Moment hierarchy for the mixed-field Ising antiferromagnet on the stacked ruby lattice, J = (1, 1, 1), g = 6, h = 0.6

Spins 1/2 with Pauli matrices X, Y, Z sit on the infinite stacked ruby lattice (identical layers directly above each other). Its 3D cell has six sites (A1 to A6), and A4(0,1,0) is A4 shifted by (0,1,0) cells. Each cell's 18 bonds form three symmetry classes:
class 1, J₁ = 1: A1–A3, A1–A6, A2–A4, A2–A5, A3–A6, A4–A5 (in a layer, making triangles)
class 2, J₂ = 1: A1–A2, A1–A4(0,1,0), A2–A3(−1,0,0), A3–A5(0,1,0), A4–A6(−1,0,0), A5–A6 (in a layer, making hexagons)
class 3, J₃ = 1: A1–A1(0,0,1), A2–A2(0,0,1), A3–A3(0,0,1), A4–A4(0,0,1), A5–A5(0,0,1), A6–A6(0,0,1) (between layers, making chains)
H = Σ J ZᵢZⱼ − h Σ Xᵢ − g Σ Zᵢ counts each bond once, with g = 6 and h = 0.6. Bound the ground-state energy per site, e.

Bounds and proved ranges are rounded outwards (lower ends down, upper ends up), and a tiny safety margin can shift even round values. Gaps and percentages come from the printed numbers.

Let z₁, z₂, z₃ be the means of ⟨ZZ⟩ over each class, x that of ⟨X⟩ over the sites and m that of ⟨Z⟩ over the sites. Then e = z₁ + z₂ + z₃ − 0.6 x − 6m. A site's X term anticommutes with its half of its bonds plus its Z term, of norm 9. Their squares add, so e ≥ −√(0.6² + 9²) ≥ −9.0200.

Any state bounds e from above. These repeat a unit along the given cell vectors, perhaps with commuting or disjoint gates on top, so that interval arithmetic can evaluate them on the infinite lattice.
optimized unit | repeated by | e ≤
24 unentangled spins | (1,0,1) (1,−2,0) (0,0,2) | −3.2628
six spins with 18 commuting gates exp(−iθSᶻSᶻ), one a bond, in local axes | (1,0,0) (0,1,0) (0,0,1) | −3.2865
two 12-site clusters | (1,0,1) (1,−2,0) (0,0,2) | −3.2854
two 12-site clusters joined by six 4-site gates | (1,0,1) (1,−2,0) (0,0,2) | −3.2934

The matrix ⟨P†Q⟩ over any list of operators is positive semidefinite in every state. A ground state averaged over symmetries keeps its energy, so entries can be equated under translations and 24 point operations, and many vanish or coincide by spin symmetries and time reversal. Optimizing over the remaining entries, or moments, is a semidefinite program, whose dual certificate is verified in interval arithmetic. The list is centred on A1, with 1 included, and reach is the sum of an operator's sites' distances from the centre, in bonds. For example, with A1, A3, A2, A1(0,0,1) as sites 0 to 3, the matrix's real part includes
P \ Q | Z₀ | Z₁ | Z₂ | Z₃ | iY₀
Z₀ | 1 | z₁ | z₂ | z₃ | x
Z₁ | z₁ | 1 | ⟨Z₁Z₂⟩ | ⟨Z₁Z₃⟩ | 0
Z₂ | z₂ | ⟨Z₁Z₂⟩ | 1 | ⟨Z₂Z₃⟩ | 0
Z₃ | z₃ | ⟨Z₁Z₃⟩ | ⟨Z₂Z₃⟩ | 1 | 0
iY₀ | x | 0 | 0 | 0 | 1

rung | operators added (how many) | moments | e ≥ | relative gap to −3.2934 | uncertified z₁, z₂, z₃, x, m | seconds
1 | X, Y, Z to reach 1 (21); H's own bond strings to reach 1 (6) | 57 | −3.3553 | 1.9% | 0.25, 0.23, 0.24, 0.62, 0.62 | <0.1
2 | X, Y, Z to reach 2 (75); H's own bond strings to reach 4 (40) | 429 | −3.3465 | 1.6% | 0.25, 0.24, 0.24, 0.60, 0.62 | 0.3
3 | other Pauli strings on bonds to reach 2 (56) | 1078 | −3.3167 | 0.71% | 0.38, 0.37, 0.37, 0.58, 0.68 | 1
4 | X, Y, Z to reach 3 (189); H's own bond strings to reach 7 (256) | 4204 | −3.3141 | 0.63% | 0.39, 0.39, 0.39, 0.57, 0.69 | 51

Starting from rung 3's −3.3167, each group of operators is either dropped or extended by one shell, and the extensions' gains were used to choose rung 4:
operators | e ≥ if dropped | next reach (how many) | moments | e ≥ if extended
X, Y, Z | −3.3323 | 3 (189) | 2033 | −3.3146
H's own bond strings | −3.3175 | 5 (110) | 1784 | −3.3158
other Pauli strings on bonds | −3.3465 | not run | – | –
Dropping other Pauli strings on bonds costs most, 0.0298 or 128% of that rung's gap. Of the extensions that were run, that of X, Y, Z gains most, 0.0021 or 9.0% of that rung's gap.

Rung 4 raises the −9.0200 found by hand to −3.3141, with a separate certificate that isn't printed. So −3.3141 ≤ e ≤ −3.2934, which is 0.0306 to 0.0513 below the unentangled state's −3.2628. Minimizing and maximizing a mean under rung 3 and e ≤ −3.2934 bounds it too.
symmetry-averaged mean | rung 4, uncertified | best trial state | proved range
z₁ | 0.394 | 0.466 | 0.076 to 0.651
z₂ | 0.389 | 0.465 | 0.061 to 0.650
z₃ | 0.389 | 0.467 | not run
x | 0.574 | 0.561 | not run
m | 0.690 | 0.726 | 0.527 to 0.821
ZZ on A1–A3(0,0,1) (2 steps) | 0.521 | not run | 0.362 to 0.691
ZZ on A1–A5 (2 steps) | 0.530 | not run | 0.305 to 0.720
ZZ on A1–A5(0,0,1) (3 steps) | 0.450 | not run | 0.045 to 0.704
ZZ on A1–A3(0,0,2) (3 steps) | 0.457 | not run | not run
ZZ on A1–A5(0,0,2) (4 steps) | 0.504 | not run | not run

At other values of h, rung 3 and a state with commuting gates, its repeating unit and angles chosen afresh for each row, give these bounds, beside some of the rung's uncertified means:
h | e ≥ | e ≤ | relative gap | x | ZZ on A1–A3(0,0,1)
0 | −3.0001 | −2.9999 | 0.0067% | 0.00 | 0.34
0.2 | −3.0986 | −3.0759 | 0.74% | 0.51 | 0.53
0.4 | −3.2044 | −3.1755 | 0.91% | 0.55 | 0.52
0.8 | −3.4351 | −3.4057 | 0.86% | 0.61 | 0.50
1 | −3.5589 | −3.5312 | 0.78% | 0.63 | 0.49
1.4 | −3.8206 | −3.7971 | 0.62% | 0.68 | 0.46